A two-dimensional exciton with Rashba coupling in both bands

In effective atomic units, H = ½p² + (σ_xp_y − σ_yp_x) − 0.75(τ_xp_y − τ_yp_x) − 1/r describes the relative motion at zero total momentum, with Pauli matrices σ and τ for the two carriers and no exchange. Enclose E, the second level with J_z = L_z + (σ_z + τ_z)/2 = 0 and even parity under x → −x combined with σ_xτ_x, in the 2D continuum.

Bounds are rounded outwards (lower ones down, upper ones up), and each ε up to which W ≥ 0 is proved is rounded down. Gaps and percentages come from the printed numbers.

The mirror parity makes the two helicities equal, so the couplings add. Without the attraction, H₀ has in this sector the lowest band ½p² − √((0.25p_y)² + (0.25p_x)²). Its minimum is at |p| = 0.25, where the energy is E₀ = −0.25²/2 = −0.03125. Below, a label (m, spin) stands for its normalized projection on the mirror sector, so that m = 0 with ↑↓ has the spinor (|↑↓⟩ + |↓↑⟩)/√2.

Giving 0.36p² to the attraction puts its second level in this sector, n = 3/2, at −(2/9)/0.72. Then the band of H₀ − 0.36p² starts at −0.25²/0.56 = −25/224. Together, E ≥ −0.4203.

To prove E ≥ ε, show that H − ε has at most one negative eigenvalue. For a share t of the kinetic energy, write H − ε = [t(p² + λ²)/2 − 1/r] + W. The bracket is diagonal in the Sturmians, which are Coulomb functions with the common exponent λ and ⟨1/r⟩ = 1. Its entries are tλn − 1, with n = radial nodes + |m| + ½, so only the first few are negative. If W ≥ 0, then W ≥ WP(PWP)⁻¹PW for any projector P (Aronszajn), and with P on a few Sturmians that leaves a finite matrix.

Now P takes all Sturmians with n ≤ N. The upper bound is Rayleigh–Ritz's in the same shells, with its own λ, and both are checked in interval arithmetic.
N | functions | λ | t | lower | upper | gap/binding | seconds, given λ
3/2 | 3 | 0.8 | 0.66 | −0.304 | −0.222 | 0.33 | 0.008
5/2 | 5 | 0.75 | 0.66 | −0.2795 | −0.2739 | 0.023 | 0.007
9/2 | 9 | 0.75 | 0.659 | −0.2774728 | −0.277451 | 8.9e-5 | 0.009
13/2 | 13 | 0.75 | 0.65 | −0.277467343 | −0.277467289 | 2.2e-7 | 0.007
The binding energy obeys 0.246217289 ≤ E₀ − E ≤ 0.246217343, and relative gaps use its lower end. The earlier lower bound falls short of the best upper one by 58% (shared kinetic energy).

At N = 9/2 and λ = 0.75, a small t leaves more Sturmians with tλn < 1, and a large t makes W ≥ 0 fail sooner:
t | 1/(tλ) | W ≥ 0 is proved up to ε = | lower
0.07 | 19.0 | −0.0533 | none found
0.2 | 6.67 | −0.0954 | none found
0.4 | 3.33 | −0.1646 | −0.277517
0.659 | 2.02 | −0.2770 | −0.2774728
0.82 | 1.63 | −0.4043 | −0.405

The best Ritz function's moments (uncertified) are ⟨1/r⟩ ≈ 0.454, ⟨r⟩ ≈ 3.31, ⟨σ_xp_y − σ_yp_x⟩ ≈ −0.402, ⟨τ_xp_y − τ_yp_x⟩ ≈ −0.402 and ⟨σ·τ⟩ ≈ 1.00. The weights of abs(m) = 0 and 1 are 0.8047 and 0.1953.

Other levels, bounded the same way:
sector | level | lower | upper | level − E ≥ | ≤
J_z = 0, odd mirror parity | 1 | −4.40352 | −4.40351 | −4.12606 | −4.12604
J_z = 1 | 1 | −3.72931 | −3.72930 | −3.45185 | −3.45183
J_z = 2 | 1 | −2.22890 | −2.22889 | −1.95144 | −1.95142
J_z = 0, even mirror parity | 1 | −2.06180 | −2.06179 | −1.78434 | −1.78432

Varying a factor on the coupling:
factor | E₀ | binding at least | at most
0.3 | −0.002813 | 0.22494 | 0.22495
0.7 | −0.01531 | 0.23544 | 0.23545
1 | −0.03125 | 0.24621 | 0.24622
1.4 | −0.06125 | 0.26193 | 0.26194